Can H₅⁴⁺ as a centred tetrahedron hold together at any size?

Nucleus 1 (charge 1) is at the origin; nuclei 2–5 (charge 1) are a from the origin along (1,1,1), (1,−1,−1), (−1,1,−1) and (−1,−1,1). They are held fixed. An electron in ℝ³, at distances r₁, …, r₅ from them, has H = −½Δ − 1/r₁ − … − 1/r₅ in atomic units. Does its ground energy E(a), plus the nuclear repulsion, ever fall below hydrogen's −0.5? If the charges are multiplied by t, below which t* does some size fall under the scaled atom's −0.5t²?

Bounds are rounded outwards (lower ones down, upper ones up), with coefficients of −1/a² rounded up and sizes after "up to" rounded down. The gap comes from the printed bounds.

The point group Td makes the sites within {2–5} equivalent. The repulsion is u/a with u = 4/1 + 6/1.63, which with exact distances is between 7.67 and 7.68. So H₅⁴⁺ can be bound only where B = a(−0.5 − E) exceeds u.

Large a. For any vector field F, ‖∇ψ + Fψ‖² ≥ 0 shows that E is above the least value of W = potential + ½div F − ½F². Take F radial, of size Z(1 − r²/(0.5a)²), within 0.5a of each nucleus Z, and zero elsewhere. There the other charges Z′, at distances xa, attract by at most Φ/a + Gr/a², with Φ = Σ Z′/x and G = Σ Z′/(x(x − 0.5)). So W ≥ −Z²/2 − Φ/a − Gr/a² + (Z²r²/2 − 2Zr)/(0.5a)². Minimizing over r leaves −Z²/2 − Φ/a − (2 + 0.25G/Z)²/(0.5a²). Outside, W is harmonic, and it jumps up on leaving a sphere, so it is no lower. With exact distances and Φ and G rounded up, E is above the least of these:
site 1: Φ = 4/1 ≈ 4 and G = 4/(1×0.5) ≈ 8, giving −0.5 − 4/a − 32/a²;
site 2: Φ = 1/1 + 3/1.63 ≈ 2.84 and G = 1/(1×0.5) + 3/(1.63×1.13) ≈ 3.63, giving −0.5 − 2.84/a − 17/a².

Small a. E rises with a (Lieb–Simon) from the united atom's −12.5, so B ≤ u up to a = 7.67/12 ≥ 0.63. Birman–Schwinger floors carry that on. They keep 6 shells of Sturmians a site, and overstate the attraction by giving all later shells the next one's strength, 1/7:
E(0.63) ≥ −5.41 covers a ≤ 7.67/4.91, so up to 1.5.
E(1.5) ≥ −3.06 covers a ≤ 7.67/2.56, so up to 2.9.
E(2.9) ≥ −1.91 covers a ≤ 7.67/1.41, so up to 5.4.
E(5.4) ≥ −1.34 covers a ≤ 7.67/0.84, so up to 9.1.
From 9.1 on, the large-a formula gives B ≤ 7.6 ≤ 7.67. So no size of this H₅⁴⁺ is bound. With 1, 2, 3 and 4 shells the steps only get to 1.8, 3.4, 5 and 6.7. It takes 4 steps with 6 shells (60 ms) and 4 steps with 8 shells (0.1 s).

Charges times t, at size a/t, have t² times the energy and t³ times the repulsion, so t* = sup B/u. (Below it the cluster beats one atom and bare nuclei, though it may still break up in other ways.) The floors below use 20 shells, or where starred Neumann bracketing with a sphere around each nucleus. Between rows E rises, and a²E lies above its chord, being a minimum of functions linear in a. That gives a ceiling on B throughout the stretch from the row before. The last column, from Gaussians, is uncertified.
a | E ≥ | B ≤ | B ≤, throughout | B ≈
0.5 | −6.162 | 2.84 | 3.09 | 2.83
1 | −4.036 | 3.54 | 3.54 | 3.53
1.5 | −3.049 | 3.83 | 3.83 | 3.82
2 | −2.477 | 3.96 | 3.96 | 3.95
2.5 | −2.105 | 4.02 | 4.02 | 4.01
3 | −1.844 | 4.04 | 4.04 | 4.03
4 | −1.508 | 4.04 | 4.07 | 4.03
5 | −1.305 | 4.03 | 4.06 | 4.01
6 | −1.171 | 4.03 | 4.05 | 4.00
8 | −1.007 | 4.06 | 4.12 | 4.00
10 | −0.9102 | 4.11 | 4.14 | 4.00
12 | −0.8482 | 4.18 | 4.20 | 4.00
15 | −0.7899 | 4.35 | 4.38 | 4.00
20 | −0.7398 | 4.80 | 4.84 | 4.00
25 | −0.7071* | 5.18 | 5.20 | 4.00
30 | −0.6671* | 5.02 | 5.23 | 4.00
Beyond 30, the large-a formula gives B ≤ 5.07. At a = 3 a Sturmian trial function has E ≤ −1.842, so B reaches 4.02. The ceiling 5.23 comes from 25 ≤ a ≤ 30, where B is really about 4.00, so most of the slack there is in the floors. So 4.02/7.68 ≤ t* ≤ 5.23/7.67, or t* is in [0.523, 0.682], a gap of 30% of the lower end.